Euler–Rayleigh sums for a confined well in four dimensions

(a) A particle in four dimensions is kept in r < 1, with ∂ψ/∂n = −ψ at r = 1. It has H = p² − λv, with ħ = 1 and v = 1 + r. Enclose the coupling λ₁ above which it has a negative level with angular momentum ℓ = 1. Also bound the next such coupling λ₂ with the same symmetry.
(b) As in (a), with v = 1 + r².
(c) As in (a), with v = 1 + r⁴.

Bounds are rounded outwards (lower ones down, upper ones up). Gaps and percentages come from the rounded numbers as printed.

(a) Writing ψ = rYf(r), with Y a spherical harmonic, makes f a radial function in 6 dimensions, with ∇²f = f″ + 5f′/r and weight r⁵. The wall sets f′(1) = −2f(1). The regular solution of −∇²f = λvf is Σ(−λ)ᵏfₖ, with f₀ = 1, and each rⁿ in vfₖ puts rⁿ⁺²/((n + 2)(n + 6)) into fₖ₊₁. With cₖ = fₖ(1) + fₖ′(1)/2, Σ(−λ)ᵏcₖ is entire of order ½ and equals Π(1 − λ/λⱼ). Newton's identities give sₖ = Σλⱼ⁻ᵏ, and sₖ^(−1/k) < λ₁ < sₖ₋₁/sₖ.

Order 1:
  f₁ = r²/12 + r³/21
  c₁ = 1/6 + 5/42 = 2/7
  s₁ = c₁ = 2/7
so λ₁ ≥ 3.5.

Order 2:
  f₂ = r⁴/384 + 11r⁵/3780 + r⁶/1260
  c₂ = 1/128 + 11/1080 + 1/315 = 2561/120960
  s₂ = c₁s₁ − 2c₂ = 4/49 − 2561/60480 = 16633/423360
so λ₁ ≥ 5.04 and λ₁ ≤ 7.28.

Order 3:
  f₃ = r⁶/23040 + 667r⁷/9313920 + r⁸/25920 + r⁹/147420
  c₃ = 1/5760 + 667/2069760 + 1/5184 + 11/294840 = 175829/242161920
  s₃ = c₁s₂ − c₂s₁ + 3c₃ = 16633/1481760 − 2561/423360 + 175829/80720640 = 4155439/565044480
so λ₁ ≥ 5.142 and λ₁ ≤ 5.343.

So 5.142 ≤ λ₁ ≤ 5.343, a gap of 3.9% of λ₁ itself. Numerically (uncertified) λ₁ ≈ 5.1537. On the same scale the lower bounds 3.500, 5.040 and 5.142 miss it by 32%, 2.2% and 0.23%, and the upper bounds 7.280 and 5.343 by 41% and 3.7%.

Removing the first term from s₂, which works best, gives λ₂ ≥ (16633/423360 − 1/5.343²)^(−1/2) ≥ 15.3, against about 28.3 (uncertified).

(b) Order 1:
  f₁ = r²/12 + r⁴/32
  c₁ = 1/6 + 3/32 = 25/96
  s₁ = c₁ = 25/96
so λ₁ ≥ 3.84.

Order 2:
  f₂ = r⁴/384 + 11r⁶/5760 + r⁸/3072
  c₂ = 1/128 + 11/1440 + 5/3072 = 787/46080
  s₂ = c₁s₁ − 2c₂ = 625/9216 − 787/23040 = 517/15360
so λ₁ ≥ 5.45 and λ₁ ≤ 7.74.

Order 3:
  f₃ = r⁶/23040 + 13r⁸/276480 + 103r¹⁰/6451200 + r¹²/589824
  c₃ = 1/5760 + 13/55296 + 103/1075200 + 7/589824 = 159899/309657600
  s₃ = c₁s₂ − c₂s₁ + 3c₃ = 2585/294912 − 3935/884736 + 159899/103219200 = 1816697/309657600
so λ₁ ≥ 5.544 and λ₁ ≤ 5.738.

So 5.544 ≤ λ₁ ≤ 5.738, a gap of 3.5% of λ₁ itself. Numerically (uncertified) λ₁ ≈ 5.5548. On the same scale the lower bounds 3.840, 5.450 and 5.544 miss it by 31%, 1.9% and 0.19%, and the upper bounds 7.740 and 5.738 by 39% and 3.3%.

Removing the first term from s₂, which works best, gives λ₂ ≥ (517/15360 − 1/5.738²)^(−1/2) ≥ 17.4, against about 32.4 (uncertified).

(c) Order 1:
  f₁ = r²/12 + r⁶/60
  c₁ = 1/6 + 1/15 = 7/30
  s₁ = c₁ = 7/30
so λ₁ ≥ 4.28.

Order 2:
  f₂ = r⁴/384 + r⁸/960 + r¹²/11520
  c₂ = 1/128 + 1/192 + 7/11520 = 157/11520
  s₂ = c₁s₁ − 2c₂ = 49/900 − 157/5760 = 87/3200
so λ₁ ≥ 6.06 and λ₁ ≤ 8.59.

Order 3:
  f₃ = r⁶/23040 + r¹⁰/38400 + 13r¹⁴/2903040 + r¹⁸/4561920
  c₃ = 1/5760 + 1/6400 + 13/362880 + 1/456192 = 29369/79833600
  s₃ = c₁s₂ − c₂s₁ + 3c₃ = 203/32000 − 1099/345600 + 29369/26611200 = 47317/11088000
so λ₁ ≥ 6.165 and λ₁ ≤ 6.371.

So 6.165 ≤ λ₁ ≤ 6.371, a gap of 3.3% of λ₁ itself. Numerically (uncertified) λ₁ ≈ 6.1758. On the same scale the lower bounds 4.280, 6.060 and 6.165 miss it by 31%, 1.9% and 0.17%, and the upper bounds 8.590 and 6.371 by 39% and 3.2%.

Removing the first term from s₂, which works best, gives λ₂ ≥ (87/3200 − 1/6.371²)^(−1/2) ≥ 19.8, against about 37.0 (uncertified).